A moment bootstrap for the infinite-U Hubbard model on a chain with four-rings and five sites per cell at n = 4/5

Spin-½ electrons move on an infinite one-dimensional lattice with sites A, B, C, D and E in each cell, and the operators c are projected so that no site is doubly occupied. Each cell's bonds, with the far end's cell offset in brackets, are of two types:
  α: A–B, A–D, A–E, B–C, C–D, C–E
  β: A–C(1)
Coordination numbers are 4 for A and C, and 2 for B, D and E.

  H = −Σ_bonds t T_ij,

with T_ij = Σ_σ (c†_iσ c_jσ + h.c.) and n_i = n_i↑ + n_i↓. Here t = 1. There are n = 4/5 electrons per site, or 4 per cell, and e is the ground-state energy per site. Which families of operators raise the lower bound on e most?

Bounds on e are rounded outwards (lower ones down, upper ones up), and a tiny safety margin can shift even round values. Gaps and percentages come from the rounded bounds.

For any operators O_a, the matrix ⟨O_a† O_b⟩ is positive semidefinite. The expectation values (moments) of a ground state averaged over the symmetries of H obey this. So the least energy of all symmetric moments that do, and that have the given density, is a lower bound, which a sum of squares certifies. Sites are named by position, so B1 is site B of cell 1. The equations of motion
  [c↑(A0), H] = −[c↑(B0) + c↑(D0) + c↑(E0) + c↑(C1)] + 0.5 n(A0) [c↑(B0) + c↑(D0) + c↑(E0) + c↑(C1)] − (S(A0)·σ [c(B0) + c(D0) + c(E0) + c(C1)])↑,
  [c↑(B0), H] = −[c↑(A0) + c↑(C0)] + 0.5 n(B0) [c↑(A0) + c↑(C0)] − (S(B0)·σ [c(A0) + c(C0)])↑
suggest which O to try, with S_i the spin at i and σ the Pauli matrices.

Positive density matrices on single bonds, kept throughout, give e ≥ −0.60001. At that optimum the amplitudes g = ⟨c†_i↑ c_j↑⟩ around site A have Σg² = 3 × 0.100000² + 0.149995² ≈ 0.052, within Pauli's limit ⟨n↑⟩(1 − ⟨n↑⟩) = 0.350 × 0.650 ≈ 0.228. Operators are taken from windows: those of radius 0 to 8, counted in bonds, around the site B0 hold 1, 3, 7, 13, …, 25 and 27 sites. Taking as O every c_i and c†_i in the largest window gains nothing at this precision. That optimum has Σg² = 3 × 0.100² + 0.150² ≈ 0.053. The site is empty, spin up or spin down with probabilities 0.300, 0.350 and 0.350, and Cauchy–Schwarz limits Σg² to 0.300 × 0.350 ≈ 0.105.

Upper bounds come from trial states. Uncorrelated sites, filled at random, have energy 0. A Fermi sea with one fixed spin direction on each site (a net spin of 0.40 per site) gives e ≤ −0.51595. A matrix-product state of bond dimension 16 gives e ≤ −0.51595, with Sᶻ = 2 per cell. A gap is the distance from a lower bound to −0.51595, relative to the energy 0.51595 gained over the uncorrelated sites.

Each round now tries every remaining family and keeps the best. One-site operators fill the window of radius 7, and the others that of radius 6, which has 28 bonds. Here a pair i, j is a bond; l is two bonds from i; ñ_i = n_i − 2/3. Adjoints and all spin components are included. The 5-site ρ is the density matrix of the sites A0 B0 C0 D0 C1. A ground state also has ⟨[H, O]⟩ = 0, which is tried for number-conserving O of low degree whose equation needs no new moments. Trials above a size limit were skipped. Each entry is the rise of the rounded lower bound, in percent of the distance 0.08406 from −0.60001 to the upper bound, and 0 stands for anything under 0.05.
family | new moments at first | round 1 | round 2 | round 3 | round 4 | round 5
{n_i, S_i, c†_i c_j} | 257 | 63.6 | kept | kept | kept | kept
c_i c_j | 62 | 0 | 3.1 | 0 | 0 | 0
ñ_i c_j | 189 | 4.2 | 3.2 | 0 | 0 | 0
S_i c_j | 286 | 55.3 | 2.5 | 4.4 | 0.6 | 0
S_i S_j | 89 | 0 | 0 | 0.9 | 2.7 | kept
c†_i c_l | 199 | 0 | 6.5 | 6.9 | kept | kept
S_i c_l | 440 | 0 | 0 | 0 | 0 | not tried
5-site ρ | 308 | 40.9 | 19.3 | kept | kept | kept
⟨[H, O]⟩ = 0 | 0 | no equations | 0 | 0.3 | 0.3 | 0.5
Once {n_i, S_i, c†_i c_j} is in, the gain from c†_i c_l grows from 0% to 6.5%. Once {n_i, S_i, c†_i c_j} is in, the gain from c_i c_j grows from 0% to 3.1%. Most of what S_i c_j offered in round 1 is also supplied by {n_i, S_i, c†_i c_j}.

In the ladder each row adds to those above it. The last columns are some uncertified means at one optimum. Sums and limits use their unrounded values.
added | moments | largest matrix | seconds for this solve alone | lower bound | gap | T_ij on α | T_ij on β | S_i·S_j on α | S_i·S_j on β | Σg² | its Cauchy–Schwarz limit
bonds only | 8 | 2 | <0.1 | −0.60001 | 16% | 0.400 | 0.600 | −0.181 | −0.110 | 0.052 | 0.105
c_i | 41 | 27 | <0.1 | −0.60001 | 16% | 0.400 | 0.600 | −0.174 | −0.121 | 0.053 | 0.105
{n_i, S_i, c†_i c_j} | 298 | 82 | 0.2 | −0.54653 | 5.9% | 0.378 | 0.463 | −0.018 | −0.045 | 0.040 | 0.102
5-site ρ | 573 | 82 | 0.9 | −0.53027 | 2.8% | 0.382 | 0.360 | 0.081 | −0.051 | 0.035 | 0.099
c†_i c_l | 1048 | 166 | 5 | −0.52446 | 1.6% | 0.381 | 0.336 | 0.094 | −0.038 | 0.034 | 0.099
S_i S_j | 1330 | 194 | 10 | −0.52221 | 1.2% | 0.381 | 0.323 | 0.120 | 0.021 | 0.034 | 0.100
⟨[H, O]⟩ = 0 | 1330 | 194 | 6 | −0.52179 | 1.1% | 0.379 | 0.337 | 0.120 | 0.029 | 0.034 | 0.100

From the bound −0.52179 after round 5, leaving out {n_i, S_i, c†_i c_j} costs 0.03880; 5-site ρ costs 0.01421; c†_i c_l costs 0.00755; S_i S_j costs 0.00244; ⟨[H, O]⟩ = 0 costs 0.00042; c_i costs 0.00038.

The gap 0.00584 of the best bound splits among the terms of H by the difference of their uncertified means:
term | coefficient per site | mean in the bound | in the best trial state | part of the gap
T_ij on α bonds | −1.2 | 0.37863 | 0.38555 | −0.0083
T_ij on β bonds | −0.2 | 0.33716 | 0.26645 | 0.0141

Result: −0.52179 ≤ e ≤ −0.51595, a gap of 1.1%.